Ising ladder of six spins with a mode that reaches three spins

With Pauli matrices X, Y, Z, and no cut-off on the quanta, whose energy is the unit,
H = h + a†a + gV(a + a†), g = 0.8,
h = 0.5(X₁ + X₂ + X₃ + X₄ + X₅ + X₆) + 0.5(Z₁Z₂ + Z₁Z₄ + Z₂Z₃ + Z₂Z₅ + Z₃Z₆ + Z₄Z₅ + Z₅Z₆),
V = Z₄ + Z₅ + Z₆.
Enclose the lowest energy E.

Bounds are rounded outwards (lower ones down, upper ones up). Gaps come from the printed numbers.

h has the lowest level −4.218. With |A|² = A†A, dropping |a + gV|² leaves h − 0.64V² ≥ −7.048, where
V² = 3 + 2(Z₄Z₅ + Z₄Z₆ + Z₅Z₆).
The bound ignores the commutators
C = [h, V] = −i(Y₄ + Y₅ + Y₆),
D = [V, C] = −2(X₄ + X₅ + X₆),
C†C = 3 + 2(Y₄Y₅ + Y₄Y₆ + Y₅Y₆).

Eigenstates have ⟨[H, Va]⟩ = ⟨(C − V)a − gV²⟩ = 0. Adding cg times this and its adjoint turns the square into |a + g(1 − c)V − gcC|², and leaves h − g²[(1 + c²)V² − c(1 − c)D + c²C†C]. Its lowest level, a lower bound on E for any c, is at least −7.027 at c = 0.02, −7.019 at 0.03, −7.009 at 0.05, −7.019 at 0.1 and −7.076 at 0.15 (near the best of eleven values tried, 20 ms in all). For c = 0.05 the operator is
h − 0.6416V² + 0.0304D − 0.0016C†C = −1.9296 + 0.5(X₁ + X₂ + X₃) + 0.4392(X₄ + X₅ + X₆) + 0.5(Z₁Z₂ + Z₁Z₄ + Z₂Z₃ + Z₂Z₅ + Z₃Z₆) − 0.0032(Y₄Y₅ + Y₄Y₆ + Y₅Y₆) − 0.7832(Z₄Z₅ + Z₅Z₆) − 1.2832Z₄Z₆.

The adiabatic bound works with the coordinate q = (a + a†)/2 instead. The zero-point energy of an oscillator of frequency κ gives a†a ≥ (1 − κ²)q² − (1 − κ)/2, and what is left can be minimized at each q. The lowest level of h + 1.6qV is concave in q, so it lies above its chords, and its slope is at most 4.8 in size. At q = 0, ±0.4, …, ±2.8 it is at least −4.219, −4.784, −5.639, −7.129, −8.931, −10.799, −12.69, −14.59. With κ = 0.05 the worst piece is −1.344 − 4.7275q + 0.9975q² − 0.475, at q ≈ 2.370, so E ≥ −7.421. A finer and wider grid gives −7.420 at κ = 0.05, and a coherent state at q = 2.4 gives E ≤ −6.929.

Ritz gives −4.645 with 1 quantum, −4.942 with 2, −5.773 with 4, −6.703 with 8 and −6.93794 with 16. From below, E ≥ x if every 64×64 pivot Fₙ = h + n − x − (n + 1)g²VFₙ₊₁⁻¹V is positive, where a completed square shows Fₙ ≥ n/2 for large n. With that and Ritz at 38 quanta, E is in [−6.9385867, −6.9385866] (0.2 s). Relative to the shift from h's level (≈ 2.72) the gaps are 4.0% (square), 2.6% (commutator) and 18% (adiabatic).

uncertified means | h | V² | D | C†C
lowest level at c = 0 | −1.68 | 8.38 | 1.97 | 1.99
at c = 0.05 | −1.58 | 8.54 | 1.69 | 2.12
Ritz state, with ⟨a†a⟩ ≈ 5.6 | −1.34 | 8.81 | 1.00 | 3.01

As g varies, with the lower bounds on the left:
g | square | commutator (c) | adiabatic (κ) | E | coherent state
0.2 | −4.272 | −4.259 (0.2) | −4.365 (0.82) | [−4.251, −4.250] | −4.221
0.4 | −4.456 | −4.397 (0.2) | −4.589 (0.6) | [−4.360, −4.359] | −4.305
0.6 | −5.036 | −4.904 (0.15) | −5.047 (0.1) | [−4.729, −4.728] | −4.568
0.8 | −7.048 | −7.009 (0.05) | −7.420 (0.05) | [−6.939, −6.938] | −6.929
1.2 | −14.091 | −14.081 (0.02) | −14.561 (0) | [−14.062, −14.061] | −14.051
1.6 | −24.134 | −24.129 (0.01) | −24.620 (0) | [−24.120, −24.119] | −24.116